Is (t, p, μ⁻) bound?

With rounded mass ratios and Coulomb forces alone, (t, p, μ⁻) has masses 27, 9 and 1 and charges 1, 1 and −1. In the 3D continuum (ħ = 1),
H = p₁²/54 + p₂²/18 + p₃²/2 + 1/r₁₂ − 1/r₁₃ − 1/r₂₃.
E is the bottom of the spectrum at zero total momentum.

Final and intermediate bounds are rounded outwards (lower ones down, upper ones up), with their coefficients rounded in the safe direction. Percentages come from the printed numbers.

1. The threshold. The atom 13 has reduced mass 27/28 and energy −27/56 and the atom 23 has reduced mass 0.9 and energy −0.45, so binding means E < −27/56 ≈ −0.48214.

2. One exponential. Any state's mean energy bounds E from above. Put r₁₂ = x + y, r₁₃ = x + z, r₂₃ = y + z, with volume r₁₂r₁₃r₂₃ dx dy dz. For the weight exp(−αx − βy − γz), let Π = αβγ. In units of 1/Π³, the overlap (the integral of 1) is 2(α + β + γ)(αβ + αγ + βγ) − 4Π, and the integral of 1/r₁₂ is 2α²β² + (α + β + γ)Π. By parts, ψ = e^(−F) has ⟨p²⟩ = ⟨∇²F⟩/2. Between two exponentials with exponents a, b and a′, b′ at a particle, its p² gives (a + b)(a′ + b′) − (ab′ + a′b)(1 − cos θ), with θ the angle there, and the integral of 1 − cos θ₁ is 4α²(β + γ). Take ψ = exp(−r₁₂/2 − 13r₁₃/2).
ψ² has (α, β, γ) = (14, 1, 13), Π = 182 and overlap 2·28·209 − 4·182 = 10976. 1/r₁₂ gives 2·14² + 5096 = 5488, 1/r₁₃ gives 2·182² + 5096 = 71344 and 1/r₂₃ gives 2·13² + 5096 = 5434.
Then p₁² gives (1/2)·5488 + (13/2)·71344 = 466480, p₂² gives (1/2)·5488 = 2744 and p₃² gives (13/2)·71344 = 463736. The kinetic energy is (1/54)·466480 + (1/18)·2744 + (1/2)·463736 = 6497792/27 and the net attraction is −5488 + 71344 + 5434 = 71290.
Multiplying the exponents by λ gives ⟨H⟩ ≤ 21.9260λ² − 6.49508λ. At λ ≈ 0.1481, E ≤ −6.49508²/(4·21.9260) ≤ −0.48100. That is 0.24% above −27/56.

3. Two exponentials. Take ψ = φ + 0.9χ, with φ = exp(−r₁₂ − 8r₁₃ − r₂₃) and χ = exp(−3r₁₃ − 8r₂₃).
φ² has (α, β, γ) = (18, 4, 18), Π = 1296 and overlap 2·40·468 − 4·1296 = 32256. 1/r₁₂ gives 2·72² + 51840 = 62208, 1/r₁₃ gives 2·324² + 51840 = 261792 and 1/r₂₃ gives 2·72² + 51840 = 62208.
Then p₁² gives 62208 + 8·261792 = 2156544, p₂² gives 62208 + 62208 = 124416 and p₃² gives 8·261792 + 62208 = 2156544. The kinetic energy is (1/54)·2156544 + (1/18)·124416 + (1/2)·2156544 = 1125120 and the net attraction is −62208 + 261792 + 62208 = 261792.
φχ has (α, β, γ) = (12, 10, 20), Π = 2400 and overlap 2·42·560 − 4·2400 = 37440. 1/r₁₂ gives 2·120² + 100800 = 129600, 1/r₁₃ gives 2·240² + 100800 = 216000 and 1/r₂₃ gives 2·200² + 100800 = 180800. The three 1 − cos θ give 17280, 12800 and 35200.
Then p₁² gives 27·37440 − 3·17280 = 959040, p₂² gives 16·37440 − 8·12800 = 496640 and p₃² gives 99·37440 − 67·35200 = 1348160. The kinetic energy is (1/54)·959040 + (1/18)·496640 + (1/2)·1348160 = 6474880/9 and the net attraction is −129600 + 216000 + 180800 = 267200.
χ² has (α, β, γ) = (6, 16, 22), Π = 2112 and overlap 2·44·580 − 4·2112 = 42592. 1/r₁₂ gives 2·96² + 92928 = 111360, 1/r₁₃ gives 2·132² + 92928 = 127776 and 1/r₂₃ gives 2·352² + 92928 = 340736.
Then p₁² gives 3·127776 = 383328, p₂² gives 8·340736 = 2725888 and p₃² gives 3·127776 + 8·340736 = 3109216. The kinetic energy is (1/54)·383328 + (1/18)·2725888 + (1/2)·3109216 = 15418304/9 and the net attraction is −111360 + 127776 + 340736 = 357152.
Relative to φ², the other two have the weights 1.8·(27/50)³ = 0.2834352 and 0.81·(27/44)³ ≈ 0.1871623. The sums are about 50839.43 for the norm, 1649668 for the kinetic energy and 404371.3 for the attraction.
Multiplying the exponents by λ gives ⟨H⟩ ≤ 32.4486λ² − 7.95389λ. At λ ≈ 0.1226, E ≤ −7.95389²/(4·32.4486) ≤ −0.48741.

Result: E ≤ −0.48741. The system is bound by at least 0.48741 − 27/56 ≥ 0.00526, or about 1.1% of the atom's binding energy, which step 2's state missed. A large basis gives −0.51987 (uncertified), so the proof finds about 14% of the binding.
Step 3's state has ⟨1/r₁₂⟩ ≤ 0.289, ⟨1/r₁₃⟩ ≈ 0.837 and ⟨1/r₂₃⟩ ≈ 0.427. So it stays below −27/56 while the coefficient of 1/r₁₂ is under 1 + 0.00526/0.289 ≥ 1.018.